The 2sσ level of OH⁸⁺ at R = 0.4 bohr

An electron in ℝ³ has H = −½Δ − 8/r_A − 1/r_B in atomic units, with A and B fixed 0.4 apart. In ξ = (r_A+r_B)/0.4 and η = (r_B−r_A)/0.4, 2sσ has axial angular momentum m = 0, one node in ξ and no node in η. We enclose the 2sσ eigenvalue E.

Bounds are rounded outwards (lower ones down, upper ones up). Gaps and percentages come from the printed numbers, unless stated otherwise.

At R = 0 the level is the 2s state of charge 9, at −81/8. At large R, 2sσ becomes A's n = 2 parabolic state with n₁ = 1, n₂ = 0, at −8.

With E = −(25/2)p², 2r_Ar_B(H−E) splits into
X = −∂(ξ²−1)∂ + p²(ξ²−1) − 3.6ξ on ξ > 1 and Y = −∂(1−η²)∂ + p²(1−η²) − 2.8η on |η| < 1.
Let α be X's second eigenvalue, and β Y's lowest. Both grow with p, and they cancel at the p of 2sσ. So any p and λ with α ≥ λ ≥ −β prove E ≥ −(25/2)p², and the reverse inequalities prove the reverse.

For a lower bound take p = 0.86 and λ = 0.605, and put ν = 3.6/2p = 90/43 and x = 1.72(ξ−1). Expand in Laguerre functions, f = e^(−x/2) Σ cₖLₖ(x). X is the diagonal 3.44(k+1/2) − ν(ν−1) − 3.6, plus D†D with D = x d/dx + x/2 − 47/43. D†D is a sum of squares that link neighbouring k. Dropping the squares that reach k ≥ 3 can only lower X − 0.605. It leaves a diagonal tail ≥ 5.54 and this form, exact in the proof and rounded here:
−4.773c₀² − 1.333c₁² + 2.107c₂² + (1.093c₀ + c₁)² + (0.09302c₁ + 2c₂)².
Gaussian elimination, here and below on the exact form, gives the pivots −3.58 (c₀), 0.00983 (c₁), 2.59 (c₂). Each negative one counts an eigenvalue under λ, and with one negative pivot, α ≥ 0.605.

On series Σ (2l+1)uₗPₗ(η) of Legendre polynomials, Y + 0.605 has the form Σ [(2l+1)(l²+l−2.195)uₗ² + 2.8(l+1)(uₗ−uₗ₊₁)² + 0.7396(l+1)(l+2)(uₗ−uₗ₊₂)²/(2l+3)]. Dropping the squares that reach l ≥ 4 leaves a tail ≥ 17.805 and this symmetric 4×4 band matrix:
l | diagonal | to l+1 | to l+2 | pivot
0 | 1.098 | −2.8 | −0.4931 | 1.10
1 | 8.703 | −5.6 | −0.8875 | 1.56
2 | 33.52 | −8.4 | – | 3.21
3 | 77.92 | – | – | 30.3
With no negative pivot, β ≥ −0.605 and E ≥ −(25/2)(0.86)² ≥ −9.25.

For an upper bound keep every square, but set the coefficients with k ≥ 3 or l ≥ 4 to zero, which can only raise α and β. At p = 0.855, λ = 0.57 and ν = 40/19, X − 0.57 gives
−4.787c₀² − 1.367c₁² + 2.053c₂² + (1.105c₀ + c₁)² + (0.1053c₁ + 2c₂)² + (−0.8947c₂)²,
with pivots −3.57 (c₀), −0.0131 (c₁), 10.2 (c₂), so α < 0.57. Y + 0.57 gives Σ [(2l+1)(l²+l−2.23)uₗ² + 2.8(l+1)(uₗ−uₗ₊₁)² + 0.731025(l+1)(l+2)(uₗ−uₗ₊₂)²/(2l+3)], which is about −0.83 at (u₀, u₁, u₂, u₃) = (10, 4, 1, 0). So β < −0.57 and E < −9.13.

Keeping N Laguerre and L Legendre terms, and tuning p, gives these bounds on E. The spreads are the distances between the two bounds on α, and on β, at the true p.
N | L | α spread | β spread | lower | upper | gap/(−E) | time
0 | 0 | – | – | −17.9 | none | – | 4 ms
3 | 2 | 0.0007 | 1 | −11.2 | −8.9 | 25% | 6 ms
3 | 4 | 0.0007 | 0.007 | −9.229 | −9.215 | 0.15% | 5 ms
3 | 6 | 0.0007 | 2×10⁻⁶ | −9.2169 | −9.2157 | 0.013% | 6 ms
4 | 6 | 8×10⁻⁵ | 2×10⁻⁶ | −9.21643 | −9.21627 | 0.0017% | 5 ms
5 | 6 | 1×10⁻⁵ | 2×10⁻⁶ | −9.216367 | −9.216338 | 0.00031% | 5 ms
6 | 8 | 3×10⁻⁶ | 1×10⁻¹⁰ | −9.2163530 | −9.2163482 | 5.2×10⁻⁵% | 5 ms
8 | 8 | 2×10⁻⁷ | 1×10⁻¹⁰ | −9.21635066 | −9.21635038 | 3.0×10⁻⁶% | 7 ms
The first row, with no squares, solves 6p + 1.8/p − 3.24/p² = 6.4. With long cuts but one whole group of squares omitted, the bound is −12.6 without 2.8(1−η) (37% too low), −11.5 without D†D (25% too low) and −9.97 without p²(1−η²) (8.2% too low).

Uncertified, the eigenfunctions of X and Y for 2sσ have ⟨ξ⟩ = 2.384, ⟨ξ²⟩ = 7.675, ⟨η⟩ = 0.599 and ⟨η²⟩ = 0.492. So ⟨1/r_A⟩ = 5(2.384 + 0.599)/(7.675 − 0.492) = 2.08, ⟨1/r_B⟩ = 5(2.384 − 0.599)/(7.675 − 0.492) = 1.24. Their unrounded values give ⟨−½Δ⟩ = 8.64 and, by the virial theorem, dE/dR = 1.4.

Stretching OH⁸⁺ in 2sσ, cuts that reach a gap of 0.01% before rounding give:
R | p | N | L | E
0.2 | 0.44 | 4 | 4 | [−9.5976, −9.5967]
0.4 | 0.86 | 4 | 5 | [−9.2167, −9.2162]
0.6 | 1.3 | 4 | 6 | [−8.9842, −8.9840]
1 | 2.1 | 3 | 7 | [−8.7116, −8.7110]
1.5 | 3.1 | 3 | 8 | [−8.5271, −8.5267]
3 | 6.1 | 3 | 10 | [−8.2955, −8.2951]